A massless particle in a well behind a barrier in two dimensions: local-energy bounds for a nonlocal operator

In the continuum in two dimensions (ħ = c = 1), H = |p| + V(r), where |p| = √(−∇²) and V = 4(r² − 2)e^(−r²/2). Bound the lowest level E for m = 0 and |m| = 1. Gaps are relative to the binding energy.

Bounds are rounded outwards (lower ones down, upper ones up). Gaps come from the printed numbers.

Dividing out r^|m| turns each sector into the radial problem in D = 2 + 2|m| dimensions. The kernel of |p| is negative off the diagonal, so Barta's inequality survives: E ≥ inf L, with L = V + (|p|ψ)/ψ, for any positive ψ. Take ψ = z^h Q(z), with z = a²/(a² + r²), h = (D + 1)/2 and a polynomial Q. Since z^h is the Poisson kernel, |p| acts on it by a derivative in a, and further derivatives give |p|z^(h+j) = z^h Tⱼ(z)/a, with T₀ = 2hz − 1 and Tⱼ₊₁ = Tⱼ + [Tⱼ/2 − (1 − z)(hTⱼ + zTⱼ′)]/(h + j). For each number of terms, a is chosen anew and linear programs choose Q, which is rounded to integers, and interval arithmetic proves each infimum. The tables show L at a few radii, the Ritz upper bound from the same functions, and the gap between the two bounds.

For m = 0, D = 2, and the recursion starts with T₀ = −1 + 3z, T₁ = −1/3 − 2z + 5z², T₂ = −1/5 − 3z/5 − 3z² + 7z³ and T₃ = −1/7 − 12z/35 − 6z²/7 − 4z³ + 9z⁴.
- a = 0.6 and Q = 1 give L = V + (−5 + 15z)/3 ≥ −5.01, tightest at r ≈ 0.37. This ψ has ⟨|p|⟩ = 5/3 and ⟨V⟩ ≈ −6.1533.
- a = 0.8 and Q = 1 + 7z give L = V + (−50 − 165z + 525z²)/(12Q) ≥ −4.87, tightest at r ≈ 0.33.
- a = 1 and Q = 3 − 14z + 36z² give L = V + (−83 + 231z − 2670z² + 3780z³)/(15Q) ≥ −4.708, tightest at r ≈ 0.42.
- a = 1 and Q = 8 − 37z + 74z² − 14z³ give L = V + (−127 + 876z − 5925z² + 8610z³ − 1890z⁴)/(15Q) ≥ −4.695, tightest at r ≈ 0.34.
- a = 1.2 and Q = 106 − 732z + 3066z² − 5675z³ + 6158z⁴ − 1545z⁵ give L ≥ −4.67972, tightest at r ≈ 0.31.
terms | L(0.06) | L(0.2) | L(0.4) | L(0.8) | L(2) | lower | upper | gap | lower bound's time
1 | −4.69 | −4.85 | −5.00 | −3.82 | −0.17 | −5.01 | −4.486 | 11% | 7 ms
2 | −4.78 | −4.83 | −4.85 | −3.97 | −1.58 | −4.87 | −4.672 | 4.2% | 0.2 s
3 | −4.648 | −4.673 | −4.707 | −4.612 | −3.525 | −4.708 | −4.6787 | 0.63% | 0.2 s
4 | −4.681 | −4.689 | −4.694 | −4.667 | −1.294 | −4.695 | −4.6788 | 0.35% | 0.3 s
6 | −4.67936 | −4.67960 | −4.67964 | −4.67957 | −4.6049 | −4.67972 | −4.679065 | 0.014% | 0.5 s
With up to eight terms Ritz reaches −4.679069, which leaves a gap of 0.014% of the binding energy, itself about 4.68.

For |m| = 1, D = 4, and the recursion starts with T₀ = −1 + 5z, T₁ = −1/5 − 2z + 7z², T₂ = −3/35 − 3z/7 − 3z² + 9z³ and T₃ = −1/21 − 4z/21 − 2z²/3 − 4z³ + 11z⁴.
- a = 0.6 and Q = 1 give L = V + (−5 + 25z)/3 ≥ −2.99, tightest at r ≈ 0.58. This ψ has ⟨|p|⟩ = 10/3 and ⟨V⟩ ≈ −5.8315.
- a = 0.8 and Q = 1 + 4z give L = V + (−9 − 15z + 140z²)/(4Q) ≥ −2.79, tightest at r ≈ 0.53.
- a = 1 and Q = 1 − 5z + 18z² give L = V + (−54 + 255z − 3115z² + 5670z³)/(35Q) ≥ −2.633, tightest at r ≈ 0.57.
- a = 1 and Q = 7 − 37z + 79z² − 26z³ give L = V + (−539 + 8410z − 50260z² + 85575z³ − 30030z⁴)/(105Q) ≥ −2.578, tightest at r ≈ 0.48 and 1.0.
- a = 1.2 and Q = 131 − 1076z + 4819z² − 9967z³ + 11908z⁴ − 3597z⁵ give L ≥ −2.56496, tightest at r ≈ 1.7.
terms | L(0.1) | L(0.3) | L(0.6) | L(1.2) | L(3) | lower | upper | gap | lower bound's time
1 | −1.48 | −2.30 | −2.98 | −1.09 | −1.04 | −2.99 | −2.498 | 19% | 8 ms
2 | −2.25 | −2.56 | −2.76 | −1.13 | −1.54 | −2.79 | −2.554 | 9.2% | 0.2 s
3 | −2.396 | −2.519 | −2.631 | −2.283 | −1.957 | −2.633 | −2.5636 | 2.7% | 0.2 s
4 | −2.555 | −2.569 | −2.574 | −2.500 | 0.034 | −2.578 | −2.5641 | 0.54% | 0.3 s
6 | −2.56464 | −2.56455 | −2.56465 | −2.55963 | −1.674 | −2.56496 | −2.564421 | 0.021% | 0.5 s
With up to eight terms Ritz reaches −2.564423, which leaves a gap of 0.021% of the binding energy, itself about 2.56.

The step from m = 0 to |m| = 1 is between 2.1141 and 2.1153.